Density-matrix bounds for singlet SiC as its bond stretches, (8e, 8o)

The bond length is set to r = 1.4, 1.64, 2, 2.4, 2.8, 3.3 and 4.1 Å. At each point H is the Coulomb Hamiltonian of 8 electrons in the 8 natural orbitals of a ¹A₁ CASSCF/cc-pVTZ solution, with 6 inner orbitals (4 a₁, 1 b₁, 1 b₂) kept full. This finite model is defined by its integrals in double precision, and its lower bounds say nothing about the continuum.

Orbitals at 1.64 Å (C2v labels; main atomic weights):
1 (a₁): σ; C 2s 47%, Si 3s 34%
2 (b₁), 3 (b₂): π; C 2p 55%, Si 3p 44%
4 (a₁): mixed σ; Si 3s 38%, C 2s 26%, Si 3p 20%
5 (a₁): σ; C 2p 54%, Si 3p 26%
6 (b₁), 7 (b₂): π*; Si 3p 55%, C 2p 44%
8 (a₁): σ*; Si 3p 44%, C 2p 19%, C 2s 18%

E(r) is H's lowest singlet eigenvalue, in millihartree (mEh) from −326.505 hartree. The correlation energy will mean its depth below the restricted Hartree–Fock solution of H that is reached from Φ, the closed-shell determinant of these orbitals with most weight in that state. How do the lower bounds hold up along this path, and do MP2 or coupled cluster fall below them?

Energy bounds are rounded outwards (lower ones down, upper ones up), and MP2, CCSD and CCSD(T) energies towards E. The bounds' gaps, and the percentages that follow, come from the printed numbers.

⟨H⟩ is linear in the one- and two-electron density matrices (the moments), so its minimum under conditions that every state obeys is a lower bound, here certified in interval arithmetic. The minimizing moments are called the optimum. With annihilators a, occupations n = a†a and their total N, ⟨B†B⟩ ≥ 0 for any linear combination B of monomials aa (D), a†a† (Q) or a†a (G). For aaa (T1) or a†aa (T2), the three-electron terms cancel in ⟨B†B + BB†⟩ ≥ 0. The moments are spin-invariant, and obey the sum rules ⟨X(N − 8)⟩ = ⟨XS_z⟩ = 0 for X = 1 or a†a.

Full CI gives the trial state Ψ (¹A₁), which is numerically exact, so the gaps below are the lower bounds' own slack.
r | natural occupations | weight of Φ | correlation energy | E ≤
1.4 Å | 1.98 1.92 1.92 1.76 0.24 0.09 0.09 0.02 | 0.80 | 154 | −119.03
1.64 Å | 1.98 1.87 1.87 1.77 0.23 0.13 0.13 0.02 | 0.77 | 172 | −191.80
2 Å | 1.98 1.83 1.73 1.73 0.29 0.21 0.21 0.02 | 0.68 | 193 | −155.10
2.4 Å | 1.96 1.94 1.87 1.71 0.29 0.11 0.07 0.06 | 0.76 | 154 | −124.86
2.8 Å | 1.96 1.94 1.74 1.46 0.54 0.24 0.06 0.05 | 0.61 | 176 | −90.93
3.3 Å | 1.96 1.95 1.47 1.18 0.82 0.52 0.05 0.05 | 0.39 | 177 | −72.809
4.1 Å | 1.96 1.95 1.18 1.04 0.96 0.81 0.05 0.05 | 0.24 | 179 | −67.229

Lower bounds, with each gap as a share of the correlation energy:
r | DQ | DQG | DQG+T1 | DQG+T1+T2
1.4 Å | −1402 (833%) | −151.6 (21%) | −134.66 (10%) | −121.10 (1.3%)
1.64 Å | −1736 (898%) | −234.1 (25%) | −214.6 (13%) | −195.12 (1.9%)
2 Å | −2093 (1004%) | −215.3 (31%) | −191.6 (19%) | −162.30 (3.7%)
2.4 Å | −2405 (1481%) | −148.9 (16%) | −136.71 (7.7%) | −126.97 (1.4%)
2.8 Å | −2620 (1437%) | −113.0 (13%) | −102.57 (6.6%) | −93.15 (1.3%)
3.3 Å | −2838 (1562%) | −91.30 (10%) | −81.40 (4.9%) | −73.898 (0.62%)
4.1 Å | −3103 (1696%) | −82.03 (8.3%) | −72.52 (3.0%) | −67.445 (0.12%)
mean seconds | 0.09 | 0.2 | 0.4 | 2.2

Next is the DQG optimum, uncertified. An eigenvalue is the least value of a condition's mean square over B with coefficients of norm 1 (– if above −10⁻⁵). At 1.64 Å, 2 Å, 3.3 Å and 4.1 Å another singlet is so close that the optimum may resemble a mixture of states.
r | DQG gap | largest difference from Ψ's occupations | T1 eigenvalue | T2 eigenvalue | gap closed by T1
1.4 Å | 32.57 | 0.081 | −0.028 | −0.038 | 52%
1.64 Å | 42.3 | 0.23 | −0.043 | −0.044 | 46%
2 Å | 60.2 | 0.59 | −0.047 | −0.071 | 39%
2.4 Å | 24.04 | 0.11 | −0.028 | −0.040 | 51%
2.8 Å | 22.07 | 0.090 | −0.028 | −0.045 | 47%
3.3 Å | 18.491 | 0.071 | −0.045 | −0.077 | 54%
4.1 Å | 14.801 | 0.051 | −0.050 | −0.088 | 64%

At 1.64 Å, Ψ has the leading weights |22220000⟩ 0.771, |22202000⟩ 0.055, |21211100⟩ 0.032 (digits are occupations of that point's natural orbitals, in order). The DQG optimum violates T2, for example on orbitals 3 [π], 4 [mixed σ], 5 [σ] and 7 [π*]. Take B₁ = a†₇↓a₅↓a₅↑ and B₂ = a†₃↓a₅↑a₄↓ (braces are anticommutators).
rounded mean of | Ψ | DQG
{B₁†, B₁} = n₅↑n₅↓(1−n₇↓) + (1−n₅↑)(1−n₅↓)n₇↓ = n₇↓ + n₅↑n₅↓ − n₅↑n₇↓ − n₅↓n₇↓ | 0.107 | 0.070
{B₂†, B₂} = (1−n₃↓)n₄↓n₅↑ + n₃↓(1−n₄↓)(1−n₅↑) | 0.043 | 0.013
{B₁†, B₂} = −[n₅↑ + (1−n₅↑)]a†₃↓a†₅↓a₇↓a₄↓ = −a†₃↓a†₅↓a₇↓a₄↓ | 0.049 | 0.055
In the last column the cross term's size exceeds the Cauchy–Schwarz limit √(0.070×0.013) = 0.030. For B = B₁ − B₂, ⟨B†B + BB†⟩ = 0.070 + 0.013 − 2×0.055 = −0.027, against 0.052 in Ψ. Alone, this 2×2 block gives E ≥ −233.9, closing 0.5% of the gap.

That optimum also violates T1, for example on orbitals 4 [mixed σ] and 5 [σ]. For B = a₅↓a₅↑a₄↑, {B†, B} = n₄↑n₅↑n₅↓ + (1−n₄↑)(1−n₅↑)(1−n₅↓) = 1 − n₄↑ − n₅↑ − n₅↓ + n₄↑n₅↑ + n₄↑n₅↓ + n₅↑n₅↓ has the mean 0.015 in Ψ, but −0.023 in that optimum. Alone, this inequality gains next to nothing.

At 2 Å, where the DQG gap is largest in mEh, Ψ has the leading weights |22220000⟩ 0.680, |22020200⟩ 0.038, |22200020⟩ 0.038. The DQG optimum violates T2, for example on orbitals 2 [σ*] and 3, 4 [π]. For B = a†₂↓a₄↑a₃↑, {B†, B} = (1−n₂↓)n₃↑n₄↑ + n₂↓(1−n₃↑)(1−n₄↑) = n₂↓ − n₂↓n₃↑ − n₂↓n₄↑ + n₃↑n₄↑ has the mean 0.044 in Ψ, but −0.036 in that optimum. Alone, this inequality gives E ≥ −214.7, closing 1.0% of the gap.

That optimum also violates T1, for example on orbitals 3, 4 [π] and 7 [π*]. For B = a₇↓a₄↑a₃↑, {B†, B} = n₃↑n₄↑n₇↓ + (1−n₃↑)(1−n₄↑)(1−n₇↓) = 1 − n₃↑ − n₄↑ − n₇↓ + n₃↑n₄↑ + n₃↑n₇↓ + n₄↑n₇↓ has the mean 0.022 in Ψ, but −0.023 in that optimum. Alone, this inequality gives E ≥ −214.9, closing 0.7% of the gap.

At 4.1 Å, Ψ has the leading weights |22220000⟩ 0.240, |22111100⟩ 0.220, |22202000⟩ 0.214. The DQG optimum violates T2, for example on orbitals 3 [σ], 4 [π], 5 [π*] and 6 [σ*]. Take B₁ = a†₄↓a₅↑a₃↑ and B₂ = a†₃↓a₆↑a₃↑.
rounded mean of | Ψ | DQG
{B₁†, B₁} = n₃↑(1−n₄↓)n₅↑ + (1−n₃↑)n₄↓(1−n₅↑) = n₄↓ − n₃↑n₄↓ + n₃↑n₅↑ − n₄↓n₅↑ | 0.377 | 0.469
{B₂†, B₂} = n₃↑(1−n₃↓)n₆↑ + (1−n₃↑)n₃↓(1−n₆↑) | 0.155 | 0.033
{B₁†, B₂} = −[n₃↑ + (1−n₃↑)]a†₃↓a†₅↑a₆↑a₄↓ = −a†₃↓a†₅↑a₆↑a₄↓ | 0.239 | 0.190
In the last column the cross term's size exceeds the Cauchy–Schwarz limit √(0.469×0.033) = 0.124. For B = B₁ − 2B₂, ⟨B†B + BB†⟩ = 0.469 + 4×0.033 − 4×0.190 = −0.159, against 0.041 in Ψ. Alone, this 2×2 block, the better of two tried, gives E ≥ −81.93, closing 0.7% of the gap.

MP2, CCSD (iterated from the CISD amplitudes) and CCSD(T) are floating-point values for the same H, on the restricted Hartree–Fock solution that Φ relaxes to. A value below a lower bound is marked with the first rung that shows it. A – means that the method was not run, the reference being too poor, or did not converge. Unmarked values lie above E.
r | HOMO–LUMO gap (hartree) | MP2 | CCSD | CCSD(T)
1.4 Å | 0.41 | −83.4 | −109.4 | −118.06
1.64 Å | 0.35 | −161.5 | −180.7 | −189.1
2 Å | 0.29 | −134.7 | −141.3 | −149.5
2.4 Å | 0.30 | −85.7 | −119.9 | −122.3
2.8 Å | 0.27 | 33.4 | −75.8 | −127.5 < DQG
3.3 Å | 0.28 | 69.6 | – | –
4.1 Å | 0.26 | 78.0 | – | –
CCSD(T) is below this H's exact energy at 2.8 Å, by at least −93.15 − (−127.5) = 34.35 mEh (20% of the correlation energy).

One point's lower bound and another's upper bound enclose E(4.1 Å) − E(1.64 Å), which the trial energies put at 124.571.
conditions | at least | at most | width over that
DQG | −82.03 − (−191.80) = 109.77 | −67.229 − (−234.1) = 166.871 | 46%
DQG+T1 | −72.52 − (−191.80) = 119.28 | −67.229 − (−214.6) = 147.371 | 23%
DQG+T1+T2 | −67.445 − (−191.80) = 124.355 | −67.229 − (−195.12) = 127.891 | 2.8%
DQG+T1 proves that 1.64 Å is the lowest of these points in this orbital space, whereas DQG cannot rule out 2 Å.